Magnetization steps of spins 3/2 on an 11-site fragment of the body-centred cubic lattice

All 11 sites have spin s = 3/2. H = Σ J Sᵢ·Sⱼ over 16 bonds:
J = 1 on 1–2, 1–3, 2–4, 2–5, 3–5, 3–6, 3–7, 4–8, 5–8, 5–9, 6–9, 7–9, 8–10, 8–11, 9–10, 9–11
Bound the lowest energy E(S) of each total spin. With M the total Sᶻ, which M are provably the ground state's in H − hM?

Bounds on E(S) are rounded outwards (lower ones down, upper ones up), and the largest ε is rounded up. Gaps, steps and percentages come from the printed numbers.

The polarized state has E(33/2) = 16×2.25 = 36. A magnon Σ uᵢS⁻ᵢ lowers this by ε if εuᵢ = Σⱼ J sⱼ(uᵢ − uⱼ). Here Σⱼ J sⱼ is 3 on {1,4,6,7,10,11}, 4.5 on {2}, 6 on {3,5,8} and 7.5 on {9}, which leads to ε(ε − 3/2)(ε − 3)³(ε − 15/2)(ε⁵ − 30ε⁴ + (675/2)ε³ − 1755ε² + (65529/16)ε − 50787/16) = 0. The largest ε is just under 10.4788. With each spin split into 2s spins 1/2, magnons are bosons whose hard cores and SᶻSᶻ repulsion (J > 0) only raise the energy, so E(33/2 − k) ≥ 36 − 10.4788k, and ε is the saturation field.

For S = 13/2, split H − (25/7)M into solvable pieces, whose minima add up to a lower bound. S(A) sums the spins on the sites A, and a ⊗ b → c gives the sizes of two spins and of their sum. M′ is a piece's own M:
  (11/21) S₂·S(1,4) − (5/3)M′ is least at 3/2 ⊗ 3 → 5/2: (11/21)×(−7/2) − (5/3)×(5/2) = −6
  (4/21) S₃·S(1,6) − (10/21)M′ is least at 3/2 ⊗ 3 → 3/2: (4/21)×(−6) − (10/21)×(3/2) = −13/7; likewise S₃·S(1,7), S₈·S(4,10) and S₈·S(4,11)
  (1/3) S₃·S(6,7) − (5/6)M′ is least at 3/2 ⊗ 3 → 3/2: (1/3)×(−6) − (5/6)×(3/2) = −13/4; likewise S₈·S(10,11)
  (1/7) S₃·S(1,5,6,7) is least at 3/2 ⊗ 6 → 9/2: (1/7)×(−21/2) = −3/2; likewise S₈·S(4,5,10,11)
  (1/42) S₅·S(2,3,8) is least at 3/2 ⊗ 9/2 → 3: (1/42)×(−33/4) = −11/56
  (1/42) S₅·S(2,3,8,9) is least at 3/2 ⊗ 6 → 9/2: (1/42)×(−21/2) = −1/4
  (5/42) S₉·S(6,7,10) − (10/21)M′ is least at 3/2 ⊗ 9/2 → 3: (5/42)×(−33/4) − (10/21)×3 = −135/56; likewise S₉·S(6,7,11), S₉·S(6,10,11) and S₉·S(7,10,11)
  (13/42) S₉·S(5,6,7,10,11) is least at 3/2 ⊗ 15/2 → 6: (13/42)×(−51/4) = −221/56
  (10/21) S(1,5)·S(2,3) − (20/21)M′ is least at 3 ⊗ 3 → 1: (10/21)×(−11) − (20/21)×1 = −130/21; likewise S(2,8)·S(4,5)
  (1/3) S(3,9)·S(5,6,7) − (5/6)M′ is least at 3 ⊗ 9/2 → 3/2: (1/3)×(−33/2) − (5/6)×(3/2) = −27/4; likewise S(8,9)·S(5,10,11)
Bonds in several pieces get their full J: 11/21 + 10/21 = 1 on 1–2; 10/21 + 2×4/21 + 1/7 = 1 on 1–3; 2×10/21 + 2×1/42 = 1 on 2–5; 10/21 + 1/3 + 1/7 + 2×1/42 = 1 on 3–5; 2×1/3 + 4/21 + 1/7 = 1 on 3–6; 2×1/3 + 13/42 + 1/42 = 1 on 5–9; 1/3 + 13/42 + 3×5/42 = 1 on 6–9 (and bonds equivalent by symmetry). The pieces' fields total 5/3 + 20/21 + 2×10/21 = 25/7 on 1, 4; 5/3 + 2×20/21 = 25/7 on 2; 20/21 + 2×5/6 + 2×10/21 = 25/7 on 3, 8; 2×20/21 + 2×5/6 = 25/7 on 5; 2×5/6 + 4×10/21 = 25/7 on 6, 7, 9, 10, 11. The sum is −6 − 4×13/7 − 2×13/4 − 2×3/2 − 11/56 − 1/4 − 4×135/56 − 221/56 − 2×130/21 − 2×27/4 = −5279/84, so at M = S, E(S) ≥ −5279/84 + (25/7)S.

A moment bound minimizes ⟨H⟩ requiring only ⟨O†O⟩ ≥ 0 for spin polynomials O of a given degree (at degree 3, scalars and vectors on connected sites), and that S² acts as S(S+1) in the moments used. From degree 2 it also uses two facts about a sector's lowest state: ⟨[H, Sᵢ·Sⱼ×Sₖ]⟩ = 0, and ⟨[O, [H, O]]⟩ ≥ 0 for O = Σ c Sᵢ·Sⱼ. At S = 13/2 the sizes are 22 (<0.1 s), 448 (0.4 s) and 2015 (3 s) moments. Certified bounds on E(S), with the pieces retuned for each S:
S | multiplets | magnons ≥ | pieces ≥ | degree 1 ≥ | degree 2 ≥ | degree 3 ≥ | trial ≤
31/2 | 10 | 25.521 | 25.269 | 0.388 | 25.435 | 25.521 | 25.522
29/2 | 55 | 15.042 | 14.727 | −8.437 | 15.790 | 15.962 | 15.967
27/2 | 220 | 4.563 | 5.159 | −16.593 | 6.998 | 7.242 | 7.257
25/2 | 704 | −5.916 | −3.604 | −24.100 | −1.013 | −0.719 | −0.692
23/2 | 1892 | −16.394 | −11.762 | −30.977 | −8.305 | −7.984 | −7.946
21/2 | 4400 | −26.873 | −18.649 | −37.234 | −14.921 | −14.594 | −14.549
19/2 | 9020 | −37.352 | −24.836 | −42.882 | −20.889 | −20.573 | −20.524
17/2 | 16,500 | −47.831 | −30.671 | −47.925 | −26.226 | −25.934 | −25.885
15/2 | 27,148 | −58.310 | −35.480 | −52.372 | −30.937 | −30.683 | −30.637
13/2 | 40,348 | −68.788 | −39.631 | −56.228 | −35.024 | −34.817 | −34.779
11/2 | 54,220 | −79.267 | −42.000 | −59.503 | −38.481 | −38.333 | −38.305
9/2 | 65,680 | −89.746 | −42.000 | −57.650 | −41.259 | −41.214 | −41.209
7/2 | 71,060 | −100.225 | −42.000 | −54.793 | −39.224 | −39.113 | −39.033
5/2 | 67,232 | −110.704 | −42.000 | −51.896 | −37.183 | −37.005 | −36.889
3/2 | 52,844 | −121.182 | −42.000 | −48.943 | −35.150 | −34.898 | −34.718
1/2 | 29,150 | −131.661 | −42.000 | −45.824 | −33.122 | −32.778 | −32.541

Relative to the spectrum's width, about 36 + 41.209 = 77.209, the worst gaps to the trial energies are 128% for magnons (at S = 1/2), 12% for pieces (at S = 1/2), 33% for degree 1 (at S = 31/2), 0.75% for degree 2 (at S = 1/2) and 0.31% for degree 3 (at S = 1/2).

M = S is lowest wherever its trial energy − hS is below the lower bound − hS′ of every other spin S′. That proves these steps below saturation:
  M = 9/2 between h = 0 and −38.333 + 41.209 = 2.876
  M = 11/2 between h = −38.305 + 41.214 = 2.909 and −34.817 + 38.305 = 3.488
  M = 13/2 between h = −34.779 + 38.333 = 3.554 and −30.683 + 34.779 = 4.096
  M = 15/2 between h = −30.637 + 34.817 = 4.18 and −25.934 + 30.637 = 4.703
  M = 17/2 between h = −25.885 + 30.683 = 4.798 and −20.573 + 25.885 = 5.312
  M = 19/2 between h = −20.524 + 25.934 = 5.41 and −14.594 + 20.524 = 5.93
  M = 21/2 between h = −14.549 + 20.573 = 6.024 and −7.984 + 14.549 = 6.565
  M = 23/2 between h = −7.946 + 14.594 = 6.648 and −0.719 + 7.946 = 7.227
  M = 25/2 between h = −0.692 + 7.984 = 7.292 and 7.242 + 0.692 = 7.934
  M = 27/2 between h = 7.257 + 0.719 = 7.976 and 15.962 − 7.257 = 8.705
  M = 29/2 between h = 15.967 − 7.242 = 8.725 and 25.521 − 15.967 = 9.554
  M = 31/2 between h = 25.522 − 15.962 = 9.56 and 36 − 25.522 = 10.478
The widest of these, at 3/11 of the full M, spans 27% of the saturation field. With the upper and lower bounds swapped, the same test shows that S = 1/2, 3/2, 5/2 and 7/2 are never lowest at any h ≥ 0. The graph is bipartite, so Lieb–Mattis gives S = 9/2 at h = 0 without any numerics.